Ground-state bootstrap of a soft mode with two components

On the whole of ℝ², with ħ = 1, H = ½(p_x² + p_y²) + V and
  V = −3(x² + y²) − 0.1(x² + y²)² + 2x²y² + 0.25(x² + y²)³ + 0.5x.
Bound the ground energy E₀ on both sides.

Bounds, including derived ones, are rounded outwards (lower ones down, upper ones up). Widths and growth factors come from the printed numbers, and keep two significant digits.

Expanded, V = 0.25x⁶ + 0.75x⁴y² + 0.75x²y⁴ + 0.25y⁶ − 0.1x⁴ + 1.8x²y² − 0.1y⁴ − 3x² − 3y² + 0.5x. The ground state is invariant under y → −y. The partial derivatives of V are
  V_x = 1.5x⁵ + 3x³y² + 1.5xy⁴ − 0.4x³ + 3.6xy² − 6x + 0.5
  V_y = 1.5x⁴y + 3x²y³ + 1.5y⁵ + 3.6x²y − 0.4y³ − 6y
Stationarity, ⟨[H, O]⟩ = 0, gives
  O = xp_x: ⟨p_x²⟩ = 1.5⟨x⁶⟩ + 3⟨x⁴y²⟩ + 1.5⟨x²y⁴⟩ − 0.4⟨x⁴⟩ + 3.6⟨x²y²⟩ − 6⟨x²⟩ + 0.5⟨x⟩
  O = yp_y: ⟨p_y²⟩ = 1.5⟨x⁴y²⟩ + 3⟨x²y⁴⟩ + 1.5⟨y⁶⟩ + 3.6⟨x²y²⟩ − 0.4⟨y⁴⟩ − 6⟨y²⟩
  O = p_x: 1.5⟨x⁵⟩ + 3⟨x³y²⟩ + 1.5⟨xy⁴⟩ − 0.4⟨x³⟩ + 3.6⟨xy²⟩ − 6⟨x⟩ + 0.5 = 0
So E₀ = ⟨ε⟩, with ε = x⁶ + 3x⁴y² + 3x²y⁴ + y⁶ − 0.3x⁴ + 5.4x²y² − 0.3y⁴ − 6x² − 6y² + 0.75x.

Every state has ⟨O†O⟩ ≥ 0, and the ground state also has ⟨O†[H, O]⟩ ≥ 0, as O cannot lower its energy. For O = ∂_x + W, with a polynomial W, these are ⟨P⟩ ≥ 0 and ⟨N⟩ ≥ 0, where
  P = xV_x + W² − W_x, N = ½V_xx − 2WV_x + 0.5|∇W|², and likewise in the other variables.

From below:
  O = ∂_x + 0.8 − 0.7x − 0.3x² − 0.3y² + 0.6x³ + 0.7xy²: P₁ = 1.86x⁶ + 3.84x⁴y² + 1.99x²y⁴ − 0.36x⁵ − 0.78x³y² − 0.42xy⁴ − 1.15x⁴ + 2.8x²y² + 0.09y⁴ + 1.38x³ + 1.54xy² − 7.79x² − 1.18y² − 0.02x + 1.34
  O = ∂_y − 0.7y − 0.2xy + 0.8x²y + 0.6y³: P₂ = 2.14x⁴y² + 3.96x²y⁴ + 1.86y⁶ − 0.32x³y² − 0.24xy⁴ + 2.52x²y² − 1.24y⁴ + 0.28xy² − 0.8x² − 7.31y² + 0.2x + 0.7
  ε − 0.5P₁ − 0.5P₂ = 0.07x⁶ + 0.01x⁴y² + 0.025x²y⁴ + 0.07y⁶ + 0.18x⁵ + 0.55x³y² + 0.33xy⁴ + 0.275x⁴ + 2.74x²y² + 0.275y⁴ − 0.69x³ − 0.91xy² − 1.705x² − 1.755y² + 0.66x − 1.02
This equals −2.9 + Σ vᵀGv, where the positive pivots of G's Gaussian elimination show that it is a sum of squares:
  v = (xy², x³, y², x², x, 1), G = [0.1154, −0.04235, 0.08, 0.077, 0.0756, −0.145; −0.04235, 0.07, 0.087, 0.09, −0.132, −0.166; 0.08, 0.087, 0.533, 0.5283, −0.173, −0.998; 0.077, 0.09, 0.5283, 0.539, −0.179, −0.99; 0.0756, −0.132, −0.173, −0.179, 0.275, 0.33; −0.145, −0.166, −0.998, −0.99, 0.33, 1.88], pivots ≈ 0.12, 0.054, 0.23, 0.015, 0.026, 0.011
  v = (y³, x²y, xy, y), G = [0.07, −0.0452, 0.085, −0.129; −0.0452, 0.0947, 0.111, 0.0861; 0.085, 0.111, 1.36, −0.137; −0.129, 0.0861, −0.137, 0.241], pivots ≈ 0.070, 0.066, 0.84, 0.0030
Hence E₀ ≥ −2.9.

From above:
  O = ∂_x + 2.4x: N₃ = −7.2x⁶ − 14.4x⁴y² − 7.2x²y⁴ + 5.67x⁴ − 12.78x²y² + 0.75y⁴ + 28.2x² + 1.8y² − 2.4x − 0.12
  O = ∂_y + 1.9y: N₄ = −5.7x⁴y² − 11.4x²y⁴ − 5.7y⁶ + 0.75x⁴ − 9.18x²y² + 5.27y⁴ + 1.8x² + 22.2y² − 1.195
  −ε − 0.16N₃ − 0.21N₄ + 0.04V_x = 0.152x⁶ + 0.501x⁴y² + 0.546x²y⁴ + 0.197y⁶ + 0.06x⁵ + 0.12x³y² + 0.06xy⁴ − 0.7647x⁴ − 1.4274x²y² − 0.9267y⁴ − 0.016x³ + 0.144xy² + 1.11x² + 1.05y² − 0.606x + 0.29015
This equals 0.05 + Σ vᵀGv:
  v = (x³, y², x², x, 1), G = [0.152, −0.044, 0.03, −0.391, 0.0792; −0.044, 0.0593, −0.00875, 0.1695, −0.105; 0.03, −0.00875, 0.0173, −0.0872, 0.0104; −0.391, 0.1695, −0.0872, 1.0892, −0.303; 0.0792, −0.105, 0.0104, −0.303, 0.24015], pivots ≈ 0.15, 0.047, 0.011, 0.0066, 0.048
  v = (y³, x²y, xy, y), G = [0.197, 0.273, 0.03, −0.493; 0.273, 0.501, 0.104, −0.73; 0.03, 0.104, 0.0501, −0.0975; −0.493, −0.73, −0.0975, 1.26], pivots ≈ 0.20, 0.12, 0.014, 0.0082
Hence E₀ ≤ −0.05.

Give weight 1 to x and y and weight 3 to each momentum. Both conditions, for all O up to a total weight, and stationarity, for products of two such O, form a semidefinite program in the moments. Its least and greatest ⟨H⟩ bound E₀, and its duals are checked exactly. The width between the bounds is relative to the zero-point energy, E₀ − min V ≈ 3.32.

constraints | free moments | lower | upper | width | seconds
⟨V⟩ with position moments only | 15 | −5.1637 | none | — | 0.01
weight 3, without ⟨O†[H, O]⟩ ≥ 0 | 14 | −2.79 | none | — | 0.02
weight 3 (12 operators) | 19 | −2.79 | −0.27 | 0.76 | 0.04
weight 4 (21 operators) | 34 | −1.919 | −0.80 | 0.34 | 0.09
weight 5 (33 operators) | 52 | −1.868 | −1.19 | 0.20 | 0.3
weight 6 (51 operators) | 70 | −1.84346 | −1.68 | 0.049 | 0.8
weight 7 (75 operators) | 97 | −1.8430799 | −1.842984 | 2.9×10⁻⁵ | 3
weight 8 (105 operators) | 130 | −1.84307659 | −1.8430751 | 4.5×10⁻⁷ | 10
weight 9 (145 operators) | 161 | −1.84307653 | −1.84307652 | 3.0×10⁻⁹ | 35

Trial states give E₀ ≤ −1.56 (Hartree product) and E₀ ≤ −1.84307651 (44 oscillator states a variable). The bootstrap's upper bound passes the first at weight 6.

With constraints left out at weight 7, each bound's distance from the opposite end of the best interval, [−1.84307653, −1.84307652], grows by the factor in brackets:

restriction | lower | upper
momenta appear in no product | −1.866 (×6800) | −0.71 (×12000)
no product of two momenta | −1.843159 (×24) | −1.48 (×3900)
no O above weight 3 mixes variables | −1.883 (×12000) | −0.86 (×11000)
⟨O†O⟩ only to weight 6 | −1.843122 (×13) | −1.8414 (×18)
no O of weight 7 acts on y | −1.84330 (×66) | −1.73 (×1200)

The same constraints bound other means. The further columns are uncertified.

mean of | certified at weight 7 | a loose optimum at weight 3, without ⟨O†[H, O]⟩ ≥ 0 | Hartree product state
x | [−0.81423, −0.81402] | −0.18 | −1.06
x² | [1.04611, 1.04625] | 0.97 | 1.34
y² | [0.48327, 0.48339] | 0.96 | 0.21
x²y² | [0.27523, 0.27526] | 0.0089 | 0.29
x⁴ | [1.86879, 1.86910] | 1.90 | 2.49
p_x² | [1.27581, 1.27603] | 0.96 | 1.66

The covariance of x² and y² is in [−0.23052, −0.23029], so they are anticorrelated. O = y + 0.29xy − 0.08x²y − 0.07y³ has zero mean, ⟨O[H, O]⟩ ≤ 0.2256 and ⟨O²⟩ ≥ 0.2725, so E₁ − E₀ ≤ 0.828 (diagonalization gives 0.773). The variance of y is at least 0.483, so the dipole sum rule makes its polarizability at least 4 × 0.483² ≥ 0.933.